The zero-point energy of springs on a graph of six sites and eight bonds

Each site has a position x and a momentum p = −i∂/∂x. Enclose the lowest eigenvalue E₀ of
  (a) 2H = Σ pᵢ² + x₁² + x₂² + x₃² + x₄² + x₅² + x₆² + 3(x₁ − x₂)² + 3(x₁ − x₃)² + 3(x₂ − x₄)² + 3(x₃ − x₅)² + 3(x₃ − x₆)² + 3(x₄ − x₅)² + 3(x₄ − x₆)² + 3(x₅ − x₆)²
  (b) 2H = Σ pᵢ² + x₁² + x₂² + 4x₃² + 4x₄² + 4x₅² + 4x₆² + (x₁ − x₂)² + (x₁ − x₃)² + (x₂ − x₄)² + 2(x₃ − x₅)² + 2(x₃ − x₆)² + 2(x₄ − x₅)² + 2(x₄ − x₆)² + 3(x₅ − x₆)²

Bounds are rounded outwards (lower ones down, upper ones up), and the rounded matrix W has its diagonal lowered where the proof needs it. Percentages come from the rounded numbers as printed.

(a) The potential is xᵀKx/2, with K = [[7, −3, −3, 0, 0, 0], [−3, 7, 0, −3, 0, 0], [−3, 0, 10, 0, −3, −3], [0, −3, 0, 10, −3, −3], [0, 0, −3, −3, 10, −3], [0, 0, −3, −3, −3, 10]]. Dropping the springs gives E₀ ≥ 3, and a product of Gaussians gives E₀ ≤ ½Σ√Kᵢᵢ = √7 + 2√10 ≤ 8.9704. The exact answer is ½ tr √K, so let W be a rounded, symmetric √K. With A = ∇ + Wx and R = K − W², 2H = A†·A + ΣWᵢᵢ + xᵀRx. If R is diagonally dominant then R ⪰ 0, and ½ tr W is a lower bound. The energy of the state exp(−xᵀWx/2) exceeds that by ¼ tr(RW⁻¹), which is at most (tr R)/(4w) if W ⪰ w > 0.

Keeping only the diagonal and the bonds, take W = [[2.1, −0.6, −0.6, 0, 0, 0], [−0.6, 2.1, 0, −0.6, 0, 0], [−0.6, 0, 2.7, 0, −0.6, −0.6], [0, −0.6, 0, 2.7, −0.6, −0.6], [0, 0, −0.6, −0.6, 2.7, −0.6], [0, 0, −0.6, −0.6, −0.6, 2.7]].
Then R = [[1.87, −0.48, −0.12, −0.36, −0.36, −0.36], [−0.48, 1.87, −0.36, −0.12, −0.36, −0.36], [−0.12, −0.36, 1.63, −0.72, −0.12, −0.12], [−0.36, −0.12, −0.72, 1.63, −0.12, −0.12], [−0.36, −0.36, −0.12, −0.12, 1.63, −0.48], [−0.36, −0.36, −0.12, −0.12, −0.48, 1.63]], whose diagonal dominates by 0.19, 0.19, 0.19, 0.19, 0.19, 0.19. So E₀ ≥ 7.5. Gershgorin's discs give w = 0.9, and E₀ ≤ 7.5 + 10.26/(4·0.9) = 10.35, which does not improve on the earlier upper bound.

Take W = [[2.45, −0.65, −0.6, −0.1, −0.1, −0.1], [−0.65, 2.45, −0.1, −0.6, −0.1, −0.1], [−0.6, −0.1, 2.95, −0.15, −0.6, −0.6], [−0.1, −0.6, −0.15, 2.95, −0.6, −0.6], [−0.1, −0.1, −0.6, −0.6, 2.9, −0.6], [−0.1, −0.1, −0.6, −0.6, −0.6, 2.9]].
Then R = [[0.185, 0.045, 0.04, −0.06, −0.01, −0.01], [0.045, 0.185, −0.06, 0.04, −0.01, −0.01], [0.04, −0.06, 0.185, 0.045, −0.01, −0.01], [−0.06, 0.04, 0.045, 0.185, −0.01, −0.01], [−0.01, −0.01, −0.01, −0.01, 0.49, −0.26], [−0.01, −0.01, −0.01, −0.01, −0.26, 0.49]], whose diagonal dominates by 0.02, 0.02, 0.02, 0.02, 0.19, 0.19. So E₀ ≥ 8.3. Gershgorin's discs give w = 0.9, and E₀ ≤ 8.3 + 1.72/(4·0.9) = 79/9 ≤ 8.7778.

Hence 8.3 ≤ E₀ ≤ 8.7778, a gap of 8.3% of the upper bound on what the springs add (8.7778 − 3 = 5.7778). Numerically (uncertified) E₀ ≈ 8.4734, so the upper bound has 64% of the slack.

(b) Now K = [[3, −1, −1, 0, 0, 0], [−1, 3, 0, −1, 0, 0], [−1, 0, 9, 0, −2, −2], [0, −1, 0, 9, −2, −2], [0, 0, −2, −2, 11, −3], [0, 0, −2, −2, −3, 11]]. Without springs, E₀ ≥ 5, and a product of Gaussians gives E₀ ≤ ½Σ√Kᵢᵢ = 3 + √3 + √11 ≤ 8.0487.

Take W = [[1.5, −0.3, −0.2, 0, 0, 0], [−0.3, 1.5, 0, −0.2, 0, 0], [−0.2, 0, 2.7, 0, −0.4, −0.4], [0, −0.2, 0, 2.7, −0.4, −0.4], [0, 0, −0.4, −0.4, 3.1, −0.5], [0, 0, −0.4, −0.4, −0.5, 3.1]].
Then R = [[0.62, −0.1, −0.16, −0.06, −0.08, −0.08], [−0.1, 0.62, −0.06, −0.16, −0.08, −0.08], [−0.16, −0.06, 1.35, −0.32, 0.12, 0.12], [−0.06, −0.16, −0.32, 1.35, 0.12, 0.12], [−0.08, −0.08, 0.12, 0.12, 0.82, −0.22], [−0.08, −0.08, 0.12, 0.12, −0.22, 0.82]], whose diagonal dominates by 0.14, 0.14, 0.57, 0.57, 0.2, 0.2. So E₀ ≥ 7.3. Gershgorin's discs give w = 1, and E₀ ≤ 7.3 + 5.58/(4·1) = 8.695, which does not improve on the earlier upper bound.

Take W = [[1.68, −0.3, −0.22, −0.02, −0.02, −0.02], [−0.3, 1.68, −0.02, −0.22, −0.02, −0.02], [−0.22, −0.02, 2.92, −0.04, −0.36, −0.36], [−0.02, −0.22, −0.04, 2.92, −0.36, −0.36], [−0.02, −0.02, −0.36, −0.36, 3.22, −0.5], [−0.02, −0.02, −0.36, −0.36, −0.5, 3.22]].
Then R = [[0.038, −0.0016, −0.0092, 0.0028, −0.0044, −0.0044], [−0.0016, 0.038, 0.0028, −0.0092, −0.0044, −0.0044], [−0.0092, 0.0028, 0.164, −0.0344, 0.0112, 0.0112], [0.0028, −0.0092, −0.0344, 0.164, 0.0112, 0.0112], [−0.0044, −0.0044, 0.0112, 0.0112, 0.1216, −0.04], [−0.0044, −0.0044, 0.0112, 0.0112, −0.04, 0.1216]], whose diagonal dominates by 0.0156, 0.0156, 0.0952, 0.0952, 0.0504, 0.0504. So E₀ ≥ 7.82. Gershgorin's discs give w = 1.1, and E₀ ≤ 7.82 + 0.6472/(4·1.1) ≤ 7.9671.

Hence 7.82 ≤ E₀ ≤ 7.9671, a gap of 5.0% of the upper bound on what the springs add (7.9671 − 5 = 2.9671). Numerically E₀ ≈ 7.8801, so the upper bound has 59% of the slack.